Spin conditions in density-matrix bounds: VBr, (4e, 6o)

The bond length is set to 2.31 Å. H is the Coulomb Hamiltonian of 4 electrons in the 6 natural orbitals of a CASSCF/def2-SVP solution, averaged equally over ³A₂ and ⁵B₁, with 27 inner orbitals (14 a₁, 1 a₂, 6 b₁, 6 b₂) kept full. This finite model is defined by its integrals in double precision, and its lower bounds say nothing about the continuum.

Orbitals (C2v labels; main atomic weights):
1 (a₁): σ on V; V 4s 62%, V 3d 32%
2 (a₁): on V; V 3d 79%, V 4s 16%
3 (a₂): V 3dδ
4 (a₁): on V; V 3d 83%, V 4s 9%
5 (b₂), 6 (b₁): V 3dπ

The determinant Φ with occupations |201100⟩ and unpaired spins up lies at −3514.7820 hartree. E is H's lowest triplet eigenvalue, in millihartree (mEh) from there, and −E will be called the correlation energy. How much does each way of imposing the spin tighten the lower bound, and can the bounds order the triplet and the quintet of this H?

Energy bounds are rounded outwards (lower ones down, upper ones up). The gaps and percentages that follow come from the printed numbers.

⟨H⟩ is linear in the one- and two-electron density matrices (the moments), so its minimum under conditions that every state obeys is a lower bound, here certified in interval arithmetic. The minimizing moments are called the optimum. With annihilators a, occupations n = a†a and their total N, ⟨B†B⟩ ≥ 0 for any linear combination B of monomials aa (D), a†a† (Q) or a†a (G). For aaa (T1) or a†aa (T2), the three-electron terms cancel in ⟨B†B + BB†⟩ ≥ 0. T2′ is ⟨B†B + CC†⟩ ≥ 0, where C is of type a†aa and B adds single annihilators to it.

Full CI (28 ³A₂ functions) gives a state Ψ with the leading weights |111100⟩ 0.268, |201100⟩ 0.202, |211000⟩ 0.191, |021100⟩ 0.114, |011200⟩ 0.054, |200011⟩ 0.053 and occupations 1.260, 0.853, 0.892, 0.778, 0.109, 0.109. With such a weight, Φ may lie well above the Hartree–Fock determinant, which would make relative gaps look smaller. Another triplet lies only about 1.3 mEh higher, so an optimum may resemble a mixture of states more than Ψ. Ψ proves E ≤ −125.294 and is numerically exact, so a lower bound's gap to that is its own slack. The lowest singlet (¹A₁, led by |202000⟩ 0.172, |101011⟩ 0.126) is at most −66.1 and the lowest quintet (⁵B₁, led by |111010⟩ 0.814, |110101⟩ 0.148) is at most −151.163.

With only ⟨X(N − 4)⟩ = 0, for X = 1 or a†a, every spin is admitted, so the quintet caps the bound at −151.163. ⟨X(S_z − 1)⟩ = 0 admits every S ≥ 1, so the quintet caps that bound at −151.163. ⟨S²⟩ = 2 on spin-averaged moments admits mixtures, such as 2/3 singlet and 1/3 quintet (2/3×0 + 1/3×6 = 2). Those trial states give 2/3×(−66.1) + 1/3×(−151.163) ≈ −94.5, which is above E, so this mixture does no harm. One can also fix ⟨S²⟩ together with any S_z of the triplet. In the top component, S_z = 1, which is Ψ's and has 3 ↑ and 1 ↓ electrons, ⟨S₋S₊⟩ = 2 − 1×2 = 0, so ⟨XS₊⟩ = 0 as well.

Lower bounds on E, with gaps over the correlation energy:
imposed | moments | DQG | DQG+T1 | DQG+T1+T2′ | seconds | ⟨S²⟩ at DQG
no spin | 120 | −170.9 (36%) | −170.9 (36%) | −157.1 (25%) | 0.05/0.07/0.3 | 6.00
S², averaged | 120 | −148.8 (19%) | −148.6 (19%) | −130.58 (4.2%) | 0.04/0.06/0.2 | 2.00
S_z = 1 alone | 276 | −170.9 (36%) | −169.3 (35%) | −152.9 (22%) | 0.1/0.2/0.8 | 6.00
S², S_z = 0 | 276 | −148.4 (18%) | −148.1 (18%) | −129.95 (3.7%) | 0.1/0.2/0.8 | 2.00
S², S_z = 1, S₊ | 276 | −141.06 (13%) | −130.81 (4.4%) | −125.403 (0.087%) | 0.1/0.2/1.0 | 2.00

The top component closes 33% of the averaged DQG gap. In a true triplet, the projection theorem gives that component's n↑, n↓ = n/2 ± 1/2 ⟨s·S⟩ for an orbital with occupation n and spin s. At the DQG optima (uncertified):
orbital | n↑, n↓ in Ψ | top component | averaged n | averaged ⟨s·S⟩ | implied n↑, n↓
1 | 0.610, 0.651 | 0.477, 0.581 | 1.089 | −0.064 | 0.513, 0.577
2 | 0.682, 0.171 | 0.532, 0.178 | 0.657 | 0.239 | 0.448, 0.209
3 | 0.825, 0.067 | 0.633, 0.079 | 0.661 | 0.472 | 0.567, 0.095
4 | 0.679, 0.099 | 0.449, 0.093 | 0.498 | 0.209 | 0.354, 0.145
5 | 0.102, 0.007 | 0.469, 0.031 | 0.557 | 0.652 | 0.605, −0.048
6 | 0.102, 0.007 | 0.441, 0.037 | 0.538 | 0.491 | 0.515, 0.024
No triplet has n₅↓ = −0.048.

With S_z = 1 alone, the DQG optimum breaks ⟨XS₊⟩ = 0 for X = a†₁↓a₁↑.
term of XS₊ | Ψ | that optimum
n₁↓ − n₁↑n₁↓ | 0.205 | 0.227
a†₁↓a†₂↑a₂↓a₁↑ | −0.015 | 0.153
a†₁↓a†₃↑a₃↓a₁↑ | −0.110 | 0.146
a†₁↓a†₄↑a₄↓a₁↑ | −0.058 | 0.124
a†₁↓a†₅↑a₅↓a₁↑ | −0.011 | 0.135
a†₁↓a†₆↑a₆↓a₁↑ | −0.012 | 0.122
sum | −0.001 (0 before rounding) | 0.907

Even in the top component, the DQG optimum violates T1, for example on orbitals 1 [σ on V], 2 [on V], 3 [V 3dδ] and 4 [on V]. Take B₁ = a₄↑a₃↑a₂↑ and B₂ = a₃↑a₂↑a₁↑ (braces are anticommutators).
rounded mean of | Ψ | DQG
{B₁†, B₁} = n₂↑n₃↑n₄↑ + (1−n₂↑)(1−n₃↑)(1−n₄↑) = 1 − n₂↑ − n₃↑ − n₄↑ + n₂↑n₃↑ + n₂↑n₄↑ + n₃↑n₄↑ | 0.407 | 0.154
{B₂†, B₂} = n₁↑n₂↑n₃↑ + (1−n₁↑)(1−n₂↑)(1−n₃↑) | 0.280 | 0.043
{B₁†, B₂} = [n₂↑n₃↑ − (1−n₂↑)(1−n₃↑)]a†₄↑a₁↑ = −(1 − n₂↑ − n₃↑)a†₄↑a₁↑ | −0.192 | −0.132
In the last column the cross term's size exceeds the Cauchy–Schwarz limit √(0.154×0.043) = 0.081. For B = B₁ + B₂, ⟨B†B + BB†⟩ = 0.154 + 0.043 − 2×0.132 = −0.067, against 0.303 in Ψ. Alone, this 2×2 block gives E ≥ −140.91, closing 1.0% of the gap.

There too, the DQG optimum violates T2, for example on orbitals 1 [σ on V], 2 [on V], 3 [V 3dδ] and 4 [on V]. Take B₁ = a†₂↓a₃↑a₂↑, B₂ = a†₁↓a₄↑a₃↑ and B₃ = a†₁↓a₃↑a₂↑.
rounded mean of | Ψ | DQG
{B₁†, B₁} = n₂↑(1−n₂↓)n₃↑ + (1−n₂↑)n₂↓(1−n₃↑) = n₂↓ − n₂↑n₂↓ + n₂↑n₃↑ − n₂↓n₃↑ | 0.453 | 0.214
{B₂†, B₂} = (1−n₁↓)n₃↑n₄↑ + n₁↓(1−n₃↑)(1−n₄↑) | 0.246 | 0.159
{B₃†, B₃} = (1−n₁↓)n₂↑n₃↑ + n₁↓(1−n₂↑)(1−n₃↑) | 0.299 | 0.124
{B₁†, B₂} = [n₃↑ + (1−n₃↑)]a†₁↓a†₂↑a₄↑a₂↓ = a†₁↓a†₂↑a₄↑a₂↓ | 0.022 | −0.005
{B₁†, B₃} = −[n₂↑n₃↑ − (1−n₂↑)(1−n₃↑)]a†₁↓a₂↓ = (1 − n₂↑ − n₃↑)a†₁↓a₂↓ | −0.212 | −0.146
{B₂†, B₃} = −[(1−n₁↓)n₃↑ − n₁↓(1−n₃↑)]a†₄↑a₂↑ = (n₁↓ − n₃↑)a†₄↑a₂↑ | −0.020 | −0.102
For B = B₁ + B₂ + 2B₃, the last column gives ⟨B†B + BB†⟩ = 0.214 + 0.159 + 4×0.124 − 2×0.005 − 4×0.146 − 4×0.102 = −0.133, against 1.011 in Ψ. Alone, this 3×3 block gives E ≥ −141.01, closing 0.3% of the gap.

With averaged moments, the DQG optimum violates T1, for example on orbitals 1 [σ on V], 2 [on V], 3 [V 3dδ], 4 [on V] and 5, 6 [V 3dπ]. Take B₁ = a₄↑a₃↑a₂↑, B₂ = a₆↑a₅↑a₁↑, B₃ = a₄↑a₃↑a₁↑ and B₄ = a₃↑a₂↑a₁↑, with {B₁†, B₂} = 0.
rounded mean of | averaged Ψ | DQG
{B₁†, B₁} = n₂↑n₃↑n₄↑ + (1−n₂↑)(1−n₃↑)(1−n₄↑) = 1 − n₂↑ − n₃↑ − n₄↑ + n₂↑n₃↑ + n₂↑n₄↑ + n₃↑n₄↑ | 0.3810 | 0.3310
{B₂†, B₂} = n₁↑n₅↑n₆↑ + (1−n₁↑)(1−n₅↑)(1−n₆↑) | 0.3586 | 0.2656
{B₃†, B₃} = n₁↑n₃↑n₄↑ + (1−n₁↑)(1−n₃↑)(1−n₄↑) | 0.1463 | 0.1347
{B₄†, B₄} = n₁↑n₂↑n₃↑ + (1−n₁↑)(1−n₂↑)(1−n₃↑) | 0.1398 | 0.0548
{B₁†, B₃} = [n₃↑n₄↑ − (1−n₃↑)(1−n₄↑)]a†₂↑a₁↑ = −(1 − n₃↑ − n₄↑)a†₂↑a₁↑ | −0.1479 | −0.1261
{B₁†, B₄} = [n₂↑n₃↑ − (1−n₂↑)(1−n₃↑)]a†₄↑a₁↑ = −(1 − n₂↑ − n₃↑)a†₄↑a₁↑ | −0.0985 | −0.0996
{B₂†, B₃} = [n₁↑ + (1−n₁↑)]a†₅↑a†₆↑a₄↑a₃↑ = a†₅↑a†₆↑a₄↑a₃↑ | 0.0600 | 0.0400
{B₂†, B₄} = [n₁↑ + (1−n₁↑)]a†₅↑a†₆↑a₃↑a₂↑ = a†₅↑a†₆↑a₃↑a₂↑ | 0.0826 | 0.0651
{B₃†, B₄} = −[n₁↑n₃↑ − (1−n₁↑)(1−n₃↑)]a†₄↑a₂↑ = (1 − n₁↑ − n₃↑)a†₄↑a₂↑ | 0.0822 | 0.0063
For B = B₁ − B₂ + B₃ + 3B₄, the last column gives ⟨B†B + BB†⟩ = 0.3310 + 0.2656 + 0.1347 + 9×0.0548 − 2×0.1261 − 6×0.0996 − 2×0.0400 − 6×0.0651 + 6×0.0063 = −0.0581, against 1.1349 in the averaged Ψ.

The quintet is bounded with averaged moments and ⟨S²⟩ = 6. With the top component's bounds and the two trial energies, that encloses its height above the triplet.
conditions | quintet ≥ | at least | at most
DQG | −170.89 | −170.89 − (−125.294) = −45.596 | −151.163 − (−141.06) = −10.103
DQG+T1 | −170.88 | −170.88 − (−125.294) = −45.586 | −151.163 − (−130.81) = −20.353
DQG+T1+T2′ | −157.02 | −157.02 − (−125.294) = −31.726 | −151.163 − (−125.403) = −25.760
DQG proves that the quintet is the lower of the two in these orbitals, and the last rung pins the splitting to a width of 5.966, or 23% of the trial energies' difference.